Ising model on the NbO net, with J₁, J₃ and h

The infinite NbO net consists of the integer points (x, y, z) with one or two odd coordinates, with metric R² = x² + y² + z². Each site has a spin σ = ±1, and H = Σ J σᵢσⱼ − Σ h σᵢ, counting each pair once, with couplings labelled by symmetry class.

class | R² | example | pairs per site
1 | 1 | (1,0,0) to (1,1,0) | 2
3 | 3 | (1,1,0) to (0,0,1) | 4

Bound the ground-state energy per site, E₀, for (J₁, J₃, h) = (−6, 1, 1), (−3, 1, 2) and (1, −1, 1).

With spatial averages M = ⟨σ⟩ and C = ⟨σᵢσⱼ⟩, the energy per site is E = 2J₁C₁ + 4J₃C₃ − hM. An inequality that holds in every state of a small cluster can be averaged over all the cluster's symmetry images. That makes it a linear constraint on these moments in any configuration, periodic or not. Below, a, b, c, … are the values on a cluster's sites, in order, and brackets give the classes of their pairs. Each step adds a constraint that the last optimum violates, and minimizes E again. The steps were picked from a wider search, with the final certificate known.

For (−6, 1, 1), E = −M − 12C₁ + 4C₃. Term by term, E ≥ −17 at the moments (M, C₁, C₃) = (1, 1, −1).
On the pair a (1,1,0), b (0,0,1) [in class 3], L₁ = ⟨(1−a)(1−b)⟩ = 1 − 2M + C₃ ≥ 0. It was −2 at the last optimum; now linear programming gives E ≥ −16 at (0, 1, −1).
On the tetrahedron a (0,1,0), b (1,1,0), c (1,0,0), d (1,0,1) [ab, bc, cd in class 1; da in 3], one of a = b, b = c, c = d, d ≠ a must fail. Their failure rates obey 3(1 − C₁)/2 + (1 + C₃)/2 ≥ 1, or L₂ = 2 − 3C₁ + C₃ ≥ 0. It was −2; now E ≥ −9 at (1, 1, 1).
The certificate is E + 9 = (1/2)L₁ + (7/2)L₂ + (3/2)(1 − C₁), in which no term is negative. From above, a search of periodic cells suggests σ = +1 everywhere. Per cell 0 of 6 and 0 of 12 pairs are antiparallel, which matches the optimum, so E₀ = −9.
Relative to the ordering energy (a uniformly random configuration’s energy minus this one’s), 9, the gap went 89%, 78%, 0, and dropping one constraint reopens it to 78% (L₂). Dropping just L₁ costs nothing. For general couplings the multipliers are h/2 on L₁, (8J₃ − h)/2 on L₂ and (3h − 4J₁ − 24J₃)/2 on (1 − C₁). Varying h alone, the proof holds for 0 ≤ h ≤ 8.

For (−3, 1, 2), E = −2M − 6C₁ + 4C₃. With L₁ and L₂, E ≥ −6 at (0, 1/3, −1).
The certificate is E + 6 = L₁ + 2L₂ + (1 + C₃). Take σ = −1 only where z ≡ 0 mod 2 (6-site cell). Per cell 4 of 12 and 24 of 24 pairs are antiparallel, which matches the optimum, so E₀ = −6.
Relative to the ordering energy, 6, dropping one constraint reopens the gap to 33% (L₁) or 67% (L₂). As M = −(1/2)L₁ + (1/2)(1 + C₃), any configuration within ε of E₀ has −(1/2)ε ≤ M ≤ (1/2)ε.

For (1, −1, 1), E = −M + 2C₁ − 4C₃. With L₁ and L₂, E ≥ −7 at (1, −1, 1).
On (1,0,0), (1,1,0) [in class 1], L₃ = ⟨(1−a)(1−b)⟩ = 1 − 2M + C₁ ≥ 0. It was −2; now E ≥ −6 at (0, −1, 1).
On the tetrahedron a (1,0,1), b (0,1,0), c (1,1,0), d (1,0,0) [bc, cd, da in 1; ab in 3], one of a = b, b ≠ c, c ≠ d, d ≠ a must fail. Their failure rates obey (1 − C₃)/2 + 3(1 + C₁)/2 ≥ 1, or L₄ = 2 + 3C₁ − C₃ ≥ 0. It was −2; now E ≥ −5 at (1/3, −1/3, 1).
The certificate is E + 5 = (1/2)L₃ + (1/2)L₄ + (7/2)(1 − C₃). Take σ = −1 only where x + z ≡ 0 mod 2 (3-site cell). Per cell 4 of 6 and 0 of 12 pairs are antiparallel, which matches the optimum, so E₀ = −5.
Relative to the ordering energy, 5, the gap went 40%, 20%, 0, and dropping one constraint reopens it to 13% (L₃) or 20% (L₄). For general couplings the multipliers are h/2 on L₃, (4J₁ − h)/6 on L₄ and (h − 4J₁ − 24J₃)/6 on (1 − C₃). Varying h alone, the proof holds for 0 ≤ h ≤ 4. Above 4 the structure is beaten by σ = +1 everywhere, with moments (1, 1, 1).

The searches whose results were kept took 0.8 s.